Rydberg blockade on a king's graph with vacancies (18 atoms), at detuning Δ = 2

18 atoms sit on a square grid of spacing 1 (dots are empty):
  1  2  3  4  5
  .  6  7  8  9
 10 11 12 13 14
 15 16 17 18  .
A radius of 1.6 blockades 47 pairs. No such pair may be doubly excited. In units of half the Rabi frequency, H = −Σ σˣᵢ − Δk on the allowed configurations, where k counts excited atoms and Δ = 2. Bound the lowest energy E₀.

Bounds, including those on Hψ/ψ, ⟨k⟩ and the cliques' levels, are rounded outwards (lower ones down, upper ones up). Widths come from the printed bounds.

Keeping the blockade only inside the cliques {1}, {2,3,6,7}, {4,5,8,9}, {10,11,15,16}, {12,13,17,18}, {14} enlarges the space, which can only lower the energy. Each clique is then a superatom whose drive grows as √size, with lowest level −(2 + √(4 + 4×4))/2 > −3.237 and −(2 + √(4 + 4×1))/2 > −2.415, so E₀ ≥ −4×3.237 − 2×2.415 = −17.778.

Off-diagonal elements are ≤ 0, so E₀ ≥ min Hψ/ψ for any ψ > 0 (Barta). The N(k) configurations with k excitations leave at most F(k) atoms free to be excited. Take ψ = 1ᵏ. Then Hψ/ψ (last column) is lowest for an excited set that leaves the most free:
k | N | such a set | its free atoms | F | −k − 2k − F ≥
0 | 1 | {} | {1…18} | 18 | −18
1 | 18 | {1} | {3,4,5,7…18} | 15 | −18
2 | 106 | {1,3} | {5,9…18} | 11 | −17
3 | 253 | {1,3,5} | {10…18} | 9 | −18
4 | 239 | {1,3,5,14} | {10,11,12,15,16,17} | 6 | −18
5 | 70 | {1,3,5,10,14} | {12,17} | 2 | −17
6 | 6 | {1,3,5,10,12,14} | {} | 0 | −18
So this ψ gives E₀ ≥ −18.00. From above, ψ = 2.2ᵏ weights the rows by N×4.84ᵏ ≈ 1, 87.1, 2483, 28,685, 131,153, 185,919, 77,130. The unrounded weights give ⟨k⟩ ≥ 4.7198, so E₀ ≤ −(2 + 2/2.2)⟨k⟩ ≤ −13.73.

Now let ψ be any function of k. Barta gives E₀ ≥ −17.61 if every ratio r(k) = ψ(k+1)/ψ(k) has F(k)r(k) ≤ 17.61 − 2k − k/r(k−1). Rounding each down:
  r(0) = 17.61/18 → 0.978
  r(1) = (17.61 − 2 − 1/0.978)/15 → 0.972
  r(2) = (17.61 − 4 − 2/0.972)/11 → 1.05
  r(3) = (17.61 − 6 − 3/1.05)/9 → 0.972
  r(4) = (17.61 − 8 − 4/0.972)/6 → 0.915
  r(5) = (17.61 − 10 − 5/0.915)/2 → 1.072
and finally 17.61 − 12 − 6/1.072 ≈ 0.013 ≥ 0. This is a tridiagonal eigenproblem with squared off-diagonals (k+1)F(k) = 18, 30, 33, 36, 30, 12. Rayleigh's upper bound replaces F(k) by its mean (k+1)N(k+1)/N(k), giving 18, 2²×106/18 ≈ 23.6, 3²×253/106 ≈ 21.5, 4²×239/253 ≈ 15.1, 5²×70/239 ≈ 7.32, 6²×6/70 ≈ 3.09.

Barta's and Rayleigh's bounds, each optimized separately, with parameters counted after symmetry and widths relative to the 3.3607 that driving provably gains below −12:
  ψ(k), from the two tridiagonal eigenvalues (6 parameters): [−17.6054, −13.9653], 108%
  a factor per excited atom (18 parameters, 0.1 s): [−16.4207, −15.3339], 32%
  × a function of k (23 parameters, 0.1 s): [−15.9647, −15.3368], 19%
  × a factor per free atom (38 parameters, 0.6 s): [−15.4790, −15.3579], 3.6%
  × pair factors at distance 2 in the blockade graph (86 parameters, 1 s): [−15.4330, −15.3588], 2.2%
  eigenvector (all 693 configurations): [−15.3608, −15.3607]

Eigenvectors also give E₀ ≥ −14.1807 at Δ = 1.75 and −16.5887 at 2.25. By concavity in Δ, the ground state's ⟨k⟩ lies between 4(15.3607 − 14.1807) = 4.72 and 4(16.5887 − 15.3607) = 4.912.